Lower bounds from smaller clusters, for a biexciton with hole masses 10 and 2 and electron masses 2 and 1

Four point charges move in continuous three-dimensional space, with H = Σ pᵢ²/2mᵢ + Σᵢ<ⱼ qᵢqⱼ/rᵢⱼ and ħ = 1. Particles 1 to 4 have charges +1, +1, −1, −1 and masses 10, 2, 2, 1. E is the bottom of the spectrum, at zero total momentum. Labels such as 13 name groups of particles. Bound E by splitting H.

Bounds are rounded outwards (lower ones down, upper ones up). Gaps, and percentages of them, come from the printed numbers.

If H is split into pieces, E is at least the sum of their ground energies. An attraction −g/r with kinetic energy νk²/2, where the momentum k is conjugate to the separation, has the ground energy −g²/(2ν). An isolated pair has ν = 1/mᵢ + 1/mⱼ:
attracting pairs | g | ν | energy alone
13 | 1 | 0.6 | −5/6
14 | 1 | 1.1 | −5/11
23 | 1 | 1 | −0.5
24 | 1 | 1.5 | −1/3

Drop the repulsions (12, 34) and divide each particle's kinetic energy equally among its attractions. Rounded down, the pairs get ν₁₃ = 0.3; ν₁₄ = 0.55; ν₂₃ = 0.5; ν₂₄ = 0.75, so E ≥ −½[1/0.3 + 1/0.55 + 1/0.5 + 1/0.75] ≥ −4.2425. Better, particle 1 gives 0.68 to 13 and 0.32 to 14; 2 gives 0.96 to 23 and 0.04 to 24; 3 gives 0.91 to 13 and 0.09 to 23; 4 gives 0.49 to 14 and 0.51 to 24. Then ν₁₃ = 0.523; ν₁₄ = 0.522; ν₂₃ = 0.525; ν₂₄ = 0.53, and E ≥ −½[1/0.523 + 1/0.522 + 1/0.525 + 1/0.53] ≥ −3.8097.

At zero total momentum p₁ can be eliminated, and any combination Σcₙpₙ with cⱼ − cᵢ = 1 (and c₁ = 0) is conjugate to the separation of i and j. A semidefinite program picks
k₁₃ = 0.41p₂ + p₃ + 0.2p₄, ν₁₃ = 0.514
k₁₄ = 0.24p₂ + 0.09p₃ + p₄, ν₁₄ = 0.755
k₂₃ = −0.68p₂ + 0.32p₃ − 0.17p₄, ν₂₃ = 0.699
k₂₄ = −0.41p₂ − 0.07p₃ + 0.59p₄, ν₂₄ = 0.857
To three decimals, Σνk² is 0.597p₂² + 0.596p₃² + 1.094p₄² + 0.199p₂·p₃ + 0.194p₂·p₄ + 0.195p₃·p₄, and twice the kinetic energy is 0.6p₂² + 0.6p₃² + 1.1p₄² + 0.2p₂·p₃ + 0.2p₂·p₄ + 0.2p₃·p₄. Unrounded, the latter minus the former is positive semidefinite. So E ≥ −½[1/0.514 + 1/0.755 + 1/0.699 + 1/0.857] ≥ −2.9338.

A triple can also keep part of a repulsion. Each takes a positive part of the kinetic form, which fixes its three ν (rounded here, with their shares of the isolated values; the rest of each is spent in triples that lack that pair). Its energy is at least inf (hφ)/φ for its Hamiltonian h and any φ > 0 (Barta). Here log φ is a polynomial of 255 terms in compactified distances, and Bernstein expansions verify the infimum. With optimized shares:
134: potential −0.49/r₁₃ − 0.68/r₁₄ + 0.62/r₃₄, with ν₁₃ = 0.2808 (47%), ν₁₄ = 0.5188 (47%), ν₃₄ = 0.3896 (26%). Its pair 14 alone would have −0.4456, and the triple is above −0.44974.
234: potential −0.31/r₂₃ − 0.51/r₂₄ + 0.38/r₃₄, with ν₂₃ = 0.3412 (34%), ν₂₄ = 0.6392 (43%), ν₃₄ = 0.0755 (5.0%). Its pair 24 alone would have −0.2035, and the triple is above −0.20467.
123: potential −0.51/r₁₃ − 0.69/r₂₃ + 0.7/r₁₂, with ν₁₃ = 0.3160 (53%), ν₂₃ = 0.5624 (56%), ν₁₂ = 0.0731 (12%). Its pair 23 alone would have −0.4233, and the triple is above −0.42623.
124: potential −0.32/r₁₄ − 0.49/r₂₄ + 0.3/r₁₂, with ν₁₄ = 0.4844 (44%), ν₂₄ = 0.6887 (46%), ν₁₂ = 0.0319 (5.3%). Its pair 24 alone would have −0.1743, and the triple is above −0.19969.
So E ≥ −0.44974 − 0.20467 − 0.42623 − 0.19969 ≥ −1.2804.

Alternatively, keep all six forces. At each distance R of its nuclei, a hydrogen molecule's electrons lie above the clamped curve W(R), which includes 1/R and is bounded below separately. Let −ε(s) be the resulting lower bound on the nuclear motion sk²/2 + W, so that ε(0) = 1.1746. Let 3 and 4 play the molecule's electrons, with an inverse mass of at least a = 0.5, and keep only the relative motion of 1 and 2, whose inverse masses, rounded down, add up to ν = 0.6. Scaling gives s = ν/a ≥ 1.2, and E ≥ −ε/a = −1.0118/0.5 ≥ −2.0236. Better, give a share θ of the whole potential to this molecule, with a = 0.5, and the rest to a second, of opposite charges, in which 1 and 2 play the electrons, with inverse mass b = 0.1. What is left lets the nuclei vibrate with s = (0.6 − 2b)/a ≥ 0.8 and (1.5 − 2a)/b ≥ 5. So E ≥ −1.0118θ²/a − 1.0118(1 − θ)²/b, whose maximum, near θ = 0.833, is at least −1.6864. The value ε = 1.0118 isn't set by the well, but is all that is proved about W beyond R = 170.

From above, 200 correlated Gaussians give E ≤ −1.1667, in ball arithmetic. Relative to that energy:
pieces | E ≥ | gap | seconds
pairs, equal shares | −4.2425 | 264% | –
pairs, tuned shares | −3.8097 | 227% | –
pairs, mixed momenta | −2.9338 | 151% | 0.04
triples | −1.2804 | 9.7% | 91
one hydrogen molecule | −2.0236 | 73% | –
two hydrogen molecules | −1.6864 | 45% | –
Thus −1.2804 ≤ E ≤ −1.1667, from the row for triples. Triples close 94% of the gap that pairs leave.

The rest is uncertified. The triples' own trial energies add up to −1.2715, so up to about 7.8% of their gap comes from bounding them, and the rest from the splitting. With the repulsions dropped, the best triples would give about −2.82. In the Gaussian state the repulsion is 0.0953 (12) and 0.0931 (34), or 11% of the pairs' gap of 1.7671. Each triple's mean in that state exceeds its bound. The last column is the loss, relative to |E|, of the best splitting without that triple and its copies.
triple | mean | excess, over all copies | loss without it
134 | −0.39729 | 0.05245 | 21%
234 | −0.18994 | 0.01473 | 12%
123 | −0.40705 | 0.01918 | 34%
124 | −0.17242 | 0.02727 | 12%

The relaxations' optimal ⟨1/r⟩, beside the Gaussian state's:
pairs | coupling | pairs' optimum | triples' optimum | Gaussians
12 | +1 | dropped | 0.43 | 0.0953
13 | −1 | 1.95 | 1.4 | 1.66
14 | −1 | 1.32 | 0.65 | 0.0991
23 | −1 | 1.43 | 0.66 | 0.101
24 | −1 | 1.17 | 0.65 | 0.665
34 | +1 | dropped | 0.34 | 0.0931